A ring of 18 squares around 1/10 of a flux quantum

A B C D E F
· G ○ ○ H ·
· I ○ ○ J ·
· K L ○ M ·
N O P Q R ·

A flux f = 1/10 threads the hole ○, and the lettered unit squares are field-free, with Neumann walls. Bound the lowest eigenvalue λ₁ of the continuum magnetic Laplacian.

Bounds, including those on the difference between two levels, are rounded outwards (lower ones down, upper ones up). Gaps and that difference come from the printed bounds.

For an upper bound, let ψ have constant modulus, and let its phase change only across the strips from the hole to the outside: C, D, G, H, I, J, M and Q of length 1; KL and LP of length 2. They cross at right angles in L, and add like resistors, to Σ1/length = 9, so λ₁ ≤ (π/5)²/(18×9) ≤ 0.00244.

From below, split ψ into its means on the squares and a remainder, which costs at least π². That gives 1/λ₁ ≤ 1/a + 1/π², where a is the lowest level of the squares' graph Laplacian, with the phase π/5 on PQ. Less 0.00168, that matrix has these Gaussian pivots:

square | neighbours | diagonal | pivot
A | B | 0.99832 | 0.998
B | A C G | 2.99832 | 1.997
C | B D | 1.99832 | 1.497
D | C E | 1.99832 | 1.331
E | D F H | 2.99832 | 2.247
F | E | 0.99832 | 0.553
G | B I | 1.99832 | 1.195
H | E J | 1.99832 | 1.161
I | G K | 1.99832 | 1.137
J | H M | 1.99832 | 1.118
K | I L O | 2.99832 | 2.104
L | K P | 1.99832 | 1.523
M | J R | 1.99832 | 1.096
N | O | 0.99832 | 0.998
O | K N P | 2.99832 | 1.368
P | L O Q | 2.99832 | 1.078
Q | P R | 1.99832 | 1.071
R | M Q | 1.99832 | 9.4×10⁻⁵

All 18 are positive, so a > 0.00168 and λ₁ ≥ 0.00167. On Crouzeix–Raviart triangles of diameter h:

h | edges | Liu's bound | linear Ritz | gap/Ritz | time
1 | 125 | 0.00182 | 0.00217 | 16% | 20 ms
1/2 | 466 | 0.00190 | 0.00205 | 7.3% | 40 ms
1/4 | 1796 | 0.001945 | 0.001999 | 2.7% | 80 ms
1/8 | 7048 | 0.001960 | 0.001982 | 1.1% | 0.4 s

Given Liu's bound on a higher level, Lehmann–Goerisch with quartic elements encloses two.

f | graph bound | given | λ₁ | λ₂ | strips' bound
1/16 | 0.000657 | λ₃ ≥ 0.226 | 0.0007703 to 0.0007704 | 0.1496 to 0.1497 | π²/10368 ≤ 0.000952
1/10 | 0.00167 | λ₃ ≥ 0.233 | 0.001970 to 0.001971 | 0.1424 to 0.1425 | π²/4050 ≤ 0.00244
1/8 | 0.00262 | λ₃ ≥ 0.239 | 0.003076 to 0.003077 | 0.1368 to 0.1369 | π²/2592 ≤ 0.00381
1/4 | 0.0103 | λ₃ ≥ 0.275 | 0.01222 to 0.01223 | 0.1057 to 0.1058 | π²/648 ≤ 0.0153
3/8 | 0.0231 | λ₃ ≥ 0.307 | 0.02707 to 0.02709 | 0.07596 to 0.07598 | π²/288 ≤ 0.0343
7/16 | 0.0309 | λ₃ ≥ 0.317 | 0.03608 to 0.03609 | 0.06311 to 0.06312 | 49π²/10368 ≤ 0.0467
1/2 | 0.0365 | λ₃ ≥ 0.321 | 0.04239 to 0.04240 | 0.05550 to 0.05551 | π²/162 ≤ 0.0610

At f = 1/2 they avoid crossing by 0.0131 to 0.0132, and the lower quartic state has these probabilities, in percent and uncertified:

 6.7  5.9  3.7  1.5  0.4  0.3
   ·  7.4    ○    ○  0.1    ·
   ·  9.1    ○    ○  0.7    ·
   · 10.1  9.7    ○  2.4    ·
11.3 10.5  9.1  6.6  4.5    ·